A conformal image of the disc, of degree 13 and with twofold symmetry

The region is the image of |z| < 1 under f = z + z³/3 + z⁵/5 + z⁷/7 + z⁹/9 + z¹¹/44 + z¹³/52. Bound the lowest eigenvalue λ of the continuum −∇² with a hard wall.

Bounds are rounded outwards (lower ones down, upper ones up). Gaps and percentages come from the printed bounds.

Here f′ = 1 + z² + z⁴ + z⁶ + z⁸ + z¹⁰/4 + z¹²/4. As (1 − z²)f′ = 1 − 3z¹⁰/4 − z¹⁴/4 has a positive real part, f is close-to-convex and so one-to-one (Kaplan). Pulled back to the disc, with z = r exp(iθ), the problem is −∇²ψ = λ|f′|²ψ. The area is π(1 + 1/3 + 1/5 + 1/7 + 1/9 + 1/176 + 1/208) ≤ 1.79780π, so with j = 2.4048255…, Faber–Krahn gives λ ≥ j²/1.79780 ≥ 3.216. The trial state 1 − r² gives λ ≤ 1/(1/6 + 1/60 + 1/210 + 1/504 + 1/990 + 1/27456 + 1/43680) ≤ 5.232. The torsion function solves −∇²w₁ = |f′|² term by term:

source | term of w₁ | ∫source×w₁/π
1 | (1 − r²)/4 | 0.161613
r⁴ | (1 − r⁶)/36 | 0.029567
r⁸ | (1 − r¹⁰)/100 | 0.012440
r¹² | (1 − r¹⁴)/196 | 0.006882
r¹⁶ | (1 − r¹⁸)/324 | 0.004380
r²⁰/16 | (1 − r²²)/7744 | 0.000190
r²⁴/16 | (1 − r²⁶)/10816 | 0.000139
2r² × cos 2θ | (r² − r⁴)/6 × cos 2θ | 0.024645
2r⁶ × cos 2θ | (r² − r⁸)/30 × cos 2θ | 0.010602
2r¹⁰ × cos 2θ | (r² − r¹²)/70 × cos 2θ | 0.005943
2r¹⁴ × cos 2θ | (r² − r¹⁶)/126 × cos 2θ | 0.003814
r¹⁸/2 × cos 2θ | (r² − r²⁰)/792 × cos 2θ | 0.000665
r²²/8 × cos 2θ | (r² − r²⁴)/4576 × cos 2θ | 0.000123
2r⁴ × cos 4θ | (r⁴ − r⁶)/10 × cos 4θ | 0.006557
2r⁸ × cos 4θ | (r⁴ − r¹⁰)/42 × cos 4θ | 0.003669
2r¹² × cos 4θ | (r⁴ − r¹⁴)/90 × cos 4θ | 0.002352
r¹⁶/2 × cos 4θ | (r⁴ − r¹⁸)/616 × cos 4θ | 0.000410
r²⁰/2 × cos 4θ | (r⁴ − r²²)/936 × cos 4θ | 0.000302
2r⁶ × cos 6θ | (r⁶ − r⁸)/14 × cos 6θ | 0.002303
2r¹⁰ × cos 6θ | (r⁶ − r¹²)/54 × cos 6θ | 0.001465
r¹⁴/2 × cos 6θ | (r⁶ − r¹⁶)/440 × cos 6θ | 0.000254
r¹⁸/2 × cos 6θ | (r⁶ − r²⁰)/728 × cos 6θ | 0.000186
2r⁸ × cos 8θ | (r⁸ − r¹⁰)/18 × cos 8θ | 0.000799
r¹²/2 × cos 8θ | (r⁸ − r¹⁴)/264 × cos 8θ | 0.000137
r¹⁶/2 × cos 8θ | (r⁸ − r¹⁸)/520 × cos 8θ | 0.000100
r¹⁰/2 × cos 10θ | (r¹⁰ − r¹²)/88 × cos 10θ | 0.000037
r¹⁴/2 × cos 10θ | (r¹⁰ − r¹⁶)/312 × cos 10θ | 0.000027
r¹²/2 × cos 12θ | (r¹² − r¹⁴)/104 × cos 12θ | 0.000013

The last column adds up to m₁ ≤ 0.27962. The disc with the same torsional rigidity πm₁ has a lower level (Kohler-Jobin), so λ ≥ j²/√(8m₁) ≥ 3.8666. Iterate −∇²wₙ₊₁ = |f′|²wₙ exactly, with mₙ = ∫|f′|²wₙ/π and m₀ = area/π. Then wₙ has the energy m₂ₙ₋₁/m₂ₙ, an upper bound, and the variance m₂ₙ₋₂/m₂ₙ − (m₂ₙ₋₁/m₂ₙ)². From below, Payne–Rayner's (∫ψ)² ≥ (4π/λ)∫ψ² gives λ²ⁿ⁺¹ ≥ 4/m₂ₙ, and Temple can use λ₂ ≥ 6.43, twice Faber–Krahn's bound (Krahn–Szegő).

n | m₂ₙ₋₁ | m₂ₙ | variance | Payne–Rayner | Temple | upper | Temple's gap/upper | time so far
1 | 0.279614 | 0.0573496 | 7.576 | 4.1163 | 0.001 | 4.8757 | 100% | 10 ms
2 | 0.0121638 | 0.00260118 | 0.18 | 4.3388 | 4.573 | 4.6763 | 2.2% | 70 ms
3 | 0.000557812 | 0.000119752 | 0.024 | 4.4284 | 4.644 | 4.6581 | 0.30% | 0.2 s

The best mixtures of the first two, three and four iterates put λ in [4.598, 4.665], [4.6517, 4.6545] and [4.654287, 4.654302]. Against the last upper bound, Faber–Krahn is 31% too low, and Kohler-Jobin 17%.